80 bosons on Haldane's sphere at 2l = 14 with softened Coulomb repulsion

N = 80 bosons share the 15 orbitals of one Landau level on a sphere, a finite shell with l = 7. That is the value 2l = (1/5) N − 2 of the Read–Rezayi ν = 5 state. With n_m the number of pairs of angular momentum 2l − m (m even), and Haldane's pseudopotentials V_m as coefficients,
H = 0.2907 n₀ + 0.2395 n₂ + 0.2107 n₄ + 0.193 n₆ + 0.1817 n₈ + 0.1745 n₁₀ + 0.1703 n₁₂ + 0.1686 n₁₄.
These are the rounded values for 1/√(r² + 9) (in units of e²/εℓ) in the n = 0 Landau level, with r the chord in magnetic lengths ℓ and radius √7. There is no neutralizing background. Bound the ground-state energy E.

Bounds are rounded outwards (lower ones down, upper ones up), and the certificate's constant down. Gaps come from the printed numbers.

The 8 numbers n_m ≥ 0 sum to 3160. Spread evenly over the pair states they give 713.01, the mean energy of all 1.7×10¹⁶ states. The occupations 10 0 0 0 30 0 0 0 0 0 30 0 0 0 10 of the L_z orbitals give E ≤ 694.77. An unrestricted condensate (0.2 s) gives E ≤ 695.83. Gaps to the best upper bound are given as shares of the 18.24 gained below that mean.

Minimizing ⟨H⟩ over mean n_m, under conditions that every state obeys, bounds E from below. The rank-k density multipole has the square G_k = 80 + 2 Σ R_k(m) n_m ≥ 0, where the 6j symbol in R_k(m) = 15(−1)^m{7 7 14−m; 7 7 k} makes it a polynomial in x = (14 − m)(15 − m)/112 − 1: R₁ = x, R₂ = (336 x² + 3 x − 112)/221.
With G₁ alone, the minimum 666.96 has n₂ = 40 and n₄ = 3120, where R₁ ≈ 0.393, −0.018 and G₁ = 0. Dually, with rounded multipliers, every V_m ≥ 0.2119 + 0.0701 R₁, and Σ R_k n_m ≥ −40, so E ≥ 3160·0.2119 − 40·0.0701 ≥ 666.80.
With G₁ and G₂ alone, the minimum 686.92 has n₂ ≈ 1823.38, n₄ ≈ 590.84 and n₁₄ = 6712/9, where R₂ ≈ −0.267, −0.507, 1.000 and G₁ = G₂ = 0. Dually, again with rounded multipliers, every V_m ≥ 0.2183 + 0.0626 R₁ + 0.0129 R₂, so E ≥ 3160·0.2183 − 40·0.0755 ≥ 686.80.
With G₁, …, G₃ alone, the minimum 691.92 has n₀ ≈ 325.92, n₂ ≈ 1426.00, n₈ ≈ 1380.86 and n₁₀ ≈ 27.22, where R₃ ≈ 0.446, −0.461, 0.345, −0.137 and G₁ = G₂ = G₃ = 0.
With G₁, …, G₄ alone, the minimum 692.32 has n₀ ≈ 417.20, n₂ ≈ 1125.76, n₆ ≈ 1008.82, n₈ ≈ 275.70 and n₁₂ ≈ 332.52, where R₄ ≈ 0.258, −0.180, 0.004, −0.431, 0.508 and G₁ = G₂ = G₃ = G₄ = 0.
Each row gives the bound, and the multipole that its minimum violates most, both from unrounded n_m.
conditions | E ≥ | gap | worst multipole | time
G_k, k ≤ 1 | 666.96 | 152% | G₂ = −3102 | <1 ms
G_k, k ≤ 2 | 686.92 | 43% | G₃ = −3089 | <1 ms
G_k, k ≤ 3 | 691.92 | 16% | G₄ = −1464 | <1 ms
G_k, k ≤ 4 | 692.32 | 13% | G₅ = −159 | <1 ms
G_k, k ≤ 5 | 692.33 | 13% | G₉ = −215 | <1 ms
G_k, k ≤ 6 | 692.33 | 13% | G₉ = −215 | <1 ms
G_k, k ≤ 8 | 692.33 | 13% | G₉ = −316 | <1 ms
G_k, k ≤ 10 | 692.33 | 13% | all ≥ 0 | 1 ms
Onsager's choice, subtracting the potential's own multipole expansion, gives 692.19 (gap 14%).

A rounded certificate for the full linear program subtracts
0.0327 G₁ + 0.0085 G₂ + 0.0019 G₃ + 0.0003 G₄ + 0.0001 G₅
from H, leaving the constant −3.480000 and pair energies ≥ 0.220145. So E ≥ 3160·0.220145 − 3.480000 ≥ 692.17. The best trial state's excess of 2.60 over that sits, by unrounded values, in G₁ (67%), G₂ (21%) and G₃ (4%), with the other 8% in smaller terms. The unrounded certificate, which isn't printed, proves the stronger 692.33.

In all, 692.33 ≤ E ≤ 694.77, with the lower bound from the unrounded certificate.

The mean n_m at each optimum, and the structure factor from all the unrounded n_m (uncertified):
m | x | spread evenly | linear program | best trial
0 | 0.88 | 763.67 | 421.22 | 474.19
2 | 0.39 | 658.33 | 1101.26 | 971.31
4 | −0.02 | 553.00 | 48.40 | 330.65
6 | −0.36 | 447.67 | 1008.75 | 560.79
8 | −0.63 | 342.33 | 137.71 | 543.10
10 | −0.82 | 237.00 | 200.86 | 61.25
12 | −0.95 | 131.67 | 238.67 | 85.38
14 | −1.00 | 26.33 | 3.13 | 133.33
G_k/80 for k = 1, …, 12, linear program: 0, 0, 0, 0, 0, 15.52, 18.19, 0, 0, 5.27, 12.03, 5.37.
Best trial: 0.66, 0.79, 0.74, 1.28, 2.13, 16.44, 4.48, 9.60, 3.01, 5.15, 4.01, 12.16.

Adding ⟨H⟩ ≤ 694.77 and extremizing each quantity proves that every ground state has 421.21 ≤ ⟨n₀⟩ ≤ 716.45, 157.43 ≤ ⟨n₂⟩ ≤ 1119.28, ⟨G₆⟩ ≤ 1742.84 and G₁ ≤ 74.6. As L(L + 1) = 56 G₁, its angular momentum is L ≤ 64, out of a possible 560.